Building a superpotential for a sum of two powers, one function at a time

In the continuum in three dimensions, H = −∇² + V(r) (ħ = 1, mass ½), with V(r) = r² − 4/r^(3/2). Bound the lowest level E with ℓ = 0 and with ℓ = 1 by factorizing H. Errors are relative to the kinetic energy.

Bounds are rounded outwards (lower ones down, upper ones up). Errors come from the printed numbers, unless stated otherwise.

For ℓ = 0 and any φ(r), let A = d/dr − 1/r + φ. On reduced radial functions H = A†A + L, where L = V + φ′ + 2φ/r − φ², so E ≥ inf L (Barta), as A†A ≥ 0. If the solution of Au = 0 has a finite norm and energy, it gives the upper bound ⟨L⟩. Maximizing inf L is a convex problem. Of 34 candidate terms, each step adds the one that does best and can be rounded and proved in interval arithmetic, with near ties going to the shorter formula. A few of the others, picked by rank, are compared with it, using unrounded and uncertified optima. The tables give each step's bounds, L at a few radii, and the time to round and prove the lower bound. Errors are measured from the middle of the node count's interval.

1. Alone, 1/√r leaves an error of 33%. Using 1/r^(3/4) instead would make it 5.0 times as large. With φ = 4/√r, L = 2/r^(3/2) − 16/r + r² ≥ −152, tightest at r ≈ 0.035. Here u = r exp(−8√r).
2. Adding r/√(0.0025 + r²) removes 89% of the error. That gain would be 98% as large with a constant, 82% with e^(−2r) and under 1% with 1/r. With φ = 3.17/√r + 4.3r/√(0.0025 + r²), L = 0.755/r^(3/2) − 10.0489/r + r² + 12.9/√(0.0025 + r²) − 27.262√r/√(0.0025 + r²) − 18.49r²/(0.0025 + r²) − 4.3r²/(0.0025 + r²)^(3/2) ≥ −84.4, tightest at r ≈ 0.016 and 0.095. Here u = r exp(−6.34√r − 4.3√(0.0025 + r²)).
3. Adding a constant removes 58% of the error. That gain would be 76% as large with √(0.5 + r), 44% with √r and under 1% with 1/r. With φ = 2.67/√r + 1.4r/√(0.0025 + r²) + 3.96, L = 0.005/r^(3/2) + 0.7911/r − 21.1464/√r − 15.6816 + r² + 4.2/√(0.0025 + r²) − 7.476√r/√(0.0025 + r²) − 11.088r/√(0.0025 + r²) − 1.96r²/(0.0025 + r²) − 1.4r²/(0.0025 + r²)^(3/2) ≥ −79.8, tightest at r ≈ 0.087.
4. Adding 1/(0.05 + r) removes 89% of the error. That gain would be 102% as large with e^(−5r) (which couldn't be rounded and proved). With φ = 2.667/√r − r/√(0.0025 + r²) + 7.37 − 0.1756/(0.05 + r), φ′ = −1.3335/r^(3/2) − 20/(1 + 400r²)^(3/2) + 70.24/(1 + 20r)² and L ≥ −76.81, tightest at r ≈ 0.035 and 0.14.

A validated node count gives −76.42988 < E < −76.42987, with a kinetic energy near 229.
step | lower | error | upper | error | L(0.01) | L(0.044) | L(0.099) | L(0.19) | L(0.4) | time
1 | −152 | 33% | −68.2 | 3.6% | 400 | −147 | −97 | −60 | −32 | 9 ms
2 | −84.4 | 3.5% | −76.18 | 0.11% | −54.3 | −75.0 | −83.9 | −76.3 | −61.5 | 40 ms
3 | −79.8 | 1.5% | −76.345 | 0.037% | −78.6 | −75.8 | −79.6 | −74.4 | −64.6 | 90 ms
4 | −76.81 | 0.17% | −76.4266 | 0.0014% | −76.01 | −76.68 | −76.60 | −76.54 | −73.20 | 0.2 s

Refitting without one term multiplies the final unrounded error by ∞ (1/√r), 3.8 (r/√(0.0025 + r²)), 19 (a constant) and 9.2 (1/(0.05 + r)). At step 2 the dual optimum (uncertified), the lowest-energy distribution that these terms can't rule out, puts probabilities 0.104 and 0.896 at r ≈ 0.0155 and 0.0966. Its ⟨r⟩ ≈ 0.0882 and ⟨V⟩ ≈ −335 compare with the true 0.115 and −306.

For ℓ = 1, L = V + φ′ + 4φ/r − φ².

1. Alone, 1/√r leaves an error of 25%. Using 1/r^(3/4) instead would make it 1.6 times as large, and using 1/r instead would make it 2.4 times as large. With φ = 2/√r, L = 3/r^(3/2) − 4/r + r² ≥ −0.17, tightest at r ≈ 0.80. Here u = r² exp(−4√r).
2. Adding r removes 98% of the error. That gain would be 98% as large with r/√(25 + r²). With φ = 1.33/√r + 0.901r, L = 0.655/r^(3/2) − 1.7689/r + 4.505 − 2.39666√r + 0.188199r² ≥ 1.169, tightest at r ≈ 0.49 and 1.4. Here u = r² exp(−2.66√r − 0.4505r²).
3. Adding 1/(0.5 + r) removes 41% of the error. That gain would be 93% as large with r/(0.25 + r²). With φ = 1.143/√r + 0.92r + 0.247/(0.5 + r), L = 0.0005/r^(3/2) − 1.306449/r + 4.6 − 2.10312√r + 0.1536r² + 0.988/(r(0.5 + r)) − 0.564642/(√r (0.5 + r)) − 0.45448r/(0.5 + r) − 0.308009/(0.5 + r)² ≥ 1.179, tightest at r ≈ 0.55 and 1.4.

A validated node count gives 1.1936270 < E < 1.1936271, with a kinetic energy near 5.49.
step | lower | error | upper | error | L(0.2) | L(0.61) | L(1) | L(1.5) | L(2) | time
1 | −0.17 | 25% | 3.69 | 45% | 13.58 | 0.11 | 0.00 | 1.22 | 3.06 | 8 ms
2 | 1.169 | 0.45% | 1.19397 | 0.0062% | 1.919 | 1.178 | 1.183 | 1.170 | 1.216 | 30 ms
3 | 1.179 | 0.27% | 1.193723 | 0.0017% | 1.634 | 1.182 | 1.187 | 1.180 | 1.212 | 80 ms

These factorizations alone put the excitation energy between 77.60 and 78.01.